Bounds on the magnetization curve of the spin-1 Heisenberg antiferromagnet on an eight-coordinated tetragonal net, J = (1, 1, 1/2)

Spins 1 sit on an infinite eight-coordinated tetragonal net. Its 3D cell has four sites (A1 to A4), and A1(0,0,1) is A1 shifted by (0,0,1) cells. Each cell's 16 bonds form three symmetry classes:
class 1, J₁ = 1: A1–A2, A1–A4, A2–A3, A3–A4 (making squares)
class 2, J₂ = 1: A1–A1(0,0,1), A2–A2(0,0,1), A3–A3(0,0,1), A4–A4(0,0,1) (making chains)
class 3, J₃ = 1/2: A1–A2(1,0,−1), A1–A2(0,−1,−1), A1–A4(0,1,0), A1–A4(1,0,−1), A2–A3(1,0,0), A2–A3(0,1,1), A3–A4(−1,0,0), A3–A4(0,1,0) (making sheets)
H = Σ J Sᵢ·Sⱼ − h Σ Sᶻᵢ counts each bond once, with ħ = 1. Bound the ground-state energy per site e at every h ≥ 0, and the field h* at which all spins become polarized.

Decimal bounds and ranges are rounded outwards (lower ends down, upper ends up), the cone's coefficient of sin²θ up and its highest h down. Gaps and the trial energy's size come from the rounded bounds.

Let c₁, c₂, c₃ be the mean of ⟨S·S⟩ over each class, and m that of ⟨Sᶻ⟩. Then e = c₁ + c₂ + c₃ − hm. A piece with total spin T has Tᶻ ≤ T, so any rising line under its levels, plotted against T, is an operator inequality in Tᶻ. Averaged over the piece's symmetry copies, it holds for these means in any state. S₁, S₂, … are a piece's spins as listed, and a sum of spins shares its letter with its quantum number.

The bond A1–A2 has levels −2, −1, 1 at T = 0, 1, 2, so c₁ ≥ max[−2, 2m − 2, 4m − 3].
The bond A1–A1(0,0,1) likewise gives c₂ ≥ max[−2, 2m − 2, 4m − 3].
The bond A1–A2(1,0,−1) likewise gives c₃ ≥ max[−2, 2m − 2, 4m − 3].
(a) On the square {A1, A2(1,0,0), A1(0,0,1), A2(1,0,−1)} (opposite corners first), K = S₁+S₂, L = S₃+S₄ and T = K+L give K·L = (1/2)T(T+1) − (1/2)L(L+1) − (1/2)K(K+1). Its lowest level for each T is −6, −5, −3, 0, 4 at T = 0, 1, 2, 3, 4, and Tᶻ averages to 4m. So
  2c₂ + 2c₃ ≥ max[−6, 4m − 6, 8m − 7, 12m − 9, 16m − 12].
(b) The square {A1, A3, A2, A4} (opposite corners first) has the levels of (a), and Tᶻ averages to 4m. So
  4c₁ ≥ max[−6, 4m − 6, 8m − 7, 12m − 9, 16m − 12].
(c) On the eight-arm star {A1, A2, A4, A1(0,0,1), A1(0,0,−1), A4(0,1,0), A2(1,0,−1), A2(0,−1,−1), A4(1,0,−1)}, K = S₂+…+S₉ and T = S₁+K give S₁·K = (1/2)T(T+1) − (1/2)K(K+1) − 1. Its lowest level for each T is −2, −3, −4, −5, −6, −7, −8, −9, −1, 8 at T = 0, 1, 2, 3, 4, 5, 6, 7, 8, 9, and Tᶻ averages to 9m. So
  2c₁ + 2c₂ + 4c₃ ≥ max[−9, 72m − 65, 81m − 73].
(d) On the four-arm star {A1, A2, A4, A1(0,0,1), A1(0,0,−1)}, K = S₂+S₃+S₄+S₅ and T = S₁+K give S₁·K = (1/2)T(T+1) − (1/2)K(K+1) − 1. Its lowest level for each T is −2, −3, −4, −5, −1, 4 at T = 0, 1, 2, 3, 4, 5, and Tᶻ averages to 5m. So
  2c₁ + 2c₂ ≥ max[−5, 20m − 17, 25m − 21].

Minimizing e under these, with c₁ ≤ 1, c₂ ≤ 1, c₃ ≤ 1 and |m| ≤ 1, gives a broken line:
h | optimal c₁, c₂, c₃ | optimal m | e ≥
0 to 6 | −7/6, −4/3, −1 | 7/24 | −7/2 − (7/24)h
6 to 9 | −3/4, −1/2, −1 | 1/2 | −9/4 − (1/2)h
9 to 12 | 0, 0, 0 | 3/4 | −(3/4)h
above 12 | 1, 1, 1 | 1 | 3 − h
As e is concave in h, and its slope is at least −1, only the corners need proof, each by a positive combination of the inequalities:
  h = 0: e = (1/2)(c₁ + c₂ + 2c₃) + (1/2)(c₁ + c₂) ≥ −9/4 − 5/4 = −7/2
  h = 6: e = (c₂ + c₃ − 4m) + (c₁ − 2m) ≥ −7/2 − 7/4 = −21/4
  h = 9: e = (c₂ + c₃ − 6m) + (c₁ − 3m) ≥ −9/2 − 9/4 = −27/4
  h = 12: e = (c₁ − 4m) + (c₂ − 4m) + (c₃ − 4m) ≥ −3 − 3 − 3 = −9

Trial states give upper bounds. In the cone state the spins have azimuth 0° at A1, 140° at A2, 0° at A3, 140° at A4, advancing by 280°, 80° and 200° per cell along the axes, and one polar angle θ. So e ≤ −2.4717 sin²θ + 3 cos²θ − h cos θ, which is least at cos θ ≈ 0.09138 h, up to 1.
State 1 has all spins up: c₁ = 1, c₂ = 1, c₃ = 1 and m = 1, so e ≤ 3 − h.

The pieces are added one at a time below. Gaps are relative to 2.471, the size of the trial energy at h = 0. The last column is what the inequalities allow once e is at most the trial energy, before that is rounded.
h | e ≥ from bonds | with (a) | with (b) | with (c) | with (d) | e ≤ | gap | m over its saturated value
0 | −6.000 | −5.000 | −4.500 | −4.000 | −3.500 | −2.471 (cone) | 42% | ≤ 0.47
2 | −6.000 | −5.000 | −4.500 | −4.125 | −4.084 | −2.654 (cone) | 58% | ≤ 0.59
4 | −6.000 | −5.000 | −4.750 | −4.688 | −4.667 | −3.202 (cone) | 59% | ≤ 0.71
6 | −6.000 | −5.500 | −5.250 | −5.250 | −5.250 | −4.116 (cone) | 46% | 0.10 to 0.82
8 | −7.000 | −6.500 | −6.250 | −6.250 | −6.250 | −5.395 (cone) | 35% | 0.23 to 0.91
10 | −8.000 | −7.500 | −7.500 | −7.500 | −7.500 | −7.040 (cone) | 19% | 0.44 to 0.98

Above h = 12 the lower bound equals the polarized state's energy, so h* ≤ 12. The cone is lower than that state up to h = 10.943. So 10.943 ≤ h* ≤ 12.000.